Two-sided bounds on the ionization energies of HGeN

HGeN is linear, in the order H–Ge–N along z. It has Ge–H = 1.53 Å and Ge–N = 1.64 Å. Ĥ is the Coulomb Hamiltonian of 10 electrons (30 more are frozen) in 9 orbitals: 8σ² 9σ² 10σ² 4π⁴ of Hartree–Fock (RHF) in cc-pVDZ, and the 4 virtual combinations closest to the STO-3G space. Its rounded integrals define a finite-basis problem, not the continuum one. Energies are in eV, with totals counted from E(RHF) = −2130.198 Eh. The Fock levels are 8σ −27.48 (70% on N), 9σ −18.34 (55% on Ge), 10σ −12.17 (68% on N), 4π −9.77 (62% on N), 11σ 4.11 (39% on Ge), 5π 4.56 (62% on Ge) and 12σ 19.76 (58% on Ge). Percentages are uncertified weights of orbitals on atoms and, below, of vectors in excitations i → a of the RHF determinant (only the largest are listed).

ψ is the lowest of 1436 ¹A₁ states (in C₂v). Bound the vertical ionization energies I₁ ≤ I₂ ≤ …, counted within each symmetry, to ²B₂ and ²A₁ states of HGeN⁺ in the same orbitals, with trial spaces of up to n + 1 holes and n particles (1h, 2h1p, …) and sharp floors under higher levels. Bounds are rounded outwards. Widths are taken from the printed bounds; other table entries, intermediate steps and diagnostics use unrounded values.

As exceptions, the intervals for I + ε and comparisons between bounds come from the printed numbers. In the tables, the Ritz value θ₁ is an upper bound, and so is rounded up.

A converged Temple bound fixes ψ's energy at −4.3220. Counted from there, Ritz values θ_j are upper bounds on I_j. Let W be the Gram matrix of their residuals, with W₁₁ = σ₁². Let β_m be level m + 1, rounded down after an untimed diagonalization and proved by a Cholesky factorization, so that I_(m+1) ≥ β_m. If θ_m < β_m, the eigenvalues of the m×m matrix θ_j δ_jk − W_jk/√((β_m − θ_j)(β_m − θ_k)) are lower bounds on I₁ to I_m (Lehmann; Temple for m = 1).

²B₂ has 2200 states, beginning with 85% 4π hole, 81% 4π² → 5π, 86% 4π² → 5π and 45% 10σ 4π → 11σ, and β₁ = 14.92, β₂ = 16.04 and β₃ = 16.60. The bare 4π hole has θ = 9.772 + 4.322, and 26% of its variance is from 2h1p terms; its largest part is 18% 4π³ → 5π². At 4h3p, θ₁ = 9.957, θ₂ = 15.139, W₁₁ = 6.858, W₂₂ = 9.149 and |W₁₂| = 0.9173. Temple gives I₁ ≥ 9.957 − 6.858/(14.92 − 9.957) ≈ 8.57. For m = 2 the diagonal is 9.957 − 6.858/6.083 = 8.83 and 15.139 − 9.149/0.901 = 4.98, and the coupling 0.9173/√(6.083×0.901) = 0.392, so I₁ ≥ 4.94 and I₂ ≥ 8.86.
space | size | ms | θ₁ | σ₁ | I₁ ≥ (m = 1) | I₁ ≥ (m = 2) | I₁ ≥ (m = 3) | I₂ without β₁
1h | 1 | 4 | 14.10 | 12.1 | −165 | – | – | –
2h1p | 26 | 12 | 12.38 | 8.88 | −18.64 | – | – | ≤ 18.39
3h2p | 200 | 15 | 10.46 | 5.46 | 3.78 | −1221 | – | [5.16, 16.02]
4h3p | 725 | 67 | 9.96 | 2.62 | 8.57 | 4.94 | −5.03 | [8.86, 15.14]
5h4p | 1475 | 380 | 9.87 | 1.42 | 9.46 | 9.53 | 9.56 | [14.21, 14.95]
6h5p | 2000 | 1300 | 9.836 | 0.360 | 9.809 | 9.814 | 9.815 | [14.860, 14.929]
At 5h4p, m = 3 is 1.3 times as tight as Temple. At 3h2p, m = 2 is 180 times looser than Temple.

²A₁ has 2308 states, beginning with 80% 10σ hole, 31% 9σ hole, 75% 4π² → 11σ and 51% 10σ 4π → 5π, and β₁ = 16.15, β₂ = 16.34 and β₃ = 16.57. The bare 10σ hole has θ = 12.169 + 4.322, and 38% of its variance is from 2h1p terms; its largest part is 28% 10σ 4π² → 5π². At 3h2p, Temple gives I₁ ≥ 11.980 − 6.558²/(16.15 − 11.980) ≈ 1.66.
space | size | ms | θ₁ | σ₁ | I₁ ≥ (m = 1) | I₁ ≥ (m = 2) | I₁ ≥ (m = 3) | I₂ without β₁
1h | 3 | 16 | 16.50 | 13.7 | – | – | – | ≤ 22.66
2h1p | 37 | 16 | 13.62 | 8.83 | −17.21 | – | – | ≤ 20.31
3h2p | 229 | 20 | 11.98 | 6.56 | 1.66 | – | – | ≤ 17.24
4h3p | 767 | 83 | 11.24 | 2.97 | 9.44 | – | – | ≤ 16.54
5h4p | 1541 | 580 | 11.14 | 1.87 | 10.43 | −5.23 | 8.35 | [10.46, 16.21]
6h5p | 2079 | 1500 | 11.087 | 0.571 | 11.021 | 10.968 | 11.023 | [14.14, 16.18]
At 5h4p, m = 2 is 23 times looser than Temple.

The best bounds, including those from β, compare with Koopmans' theorem (ε is the Fock level, as rounded) as follows, for the distinct tabulated levels enclosed to within 2 eV:
state | largest part | I | width/I | Koopmans' −ε | I + ε
1 ²B₂ | 85% 4π hole | [9.815, 9.836] | 0.21% | 9.77 | [0.045, 0.066]
1 ²A₁ | 80% 10σ hole | [11.023, 11.087] | 0.58% | 12.17 | [−1.147, −1.083]
2 ²B₂ | 81% 4π² → 5π | [14.92, 14.929] | 0.060% | – | –
2 ²A₁ | 31% 9σ hole | [16.15, 16.18] | 0.19% | – | –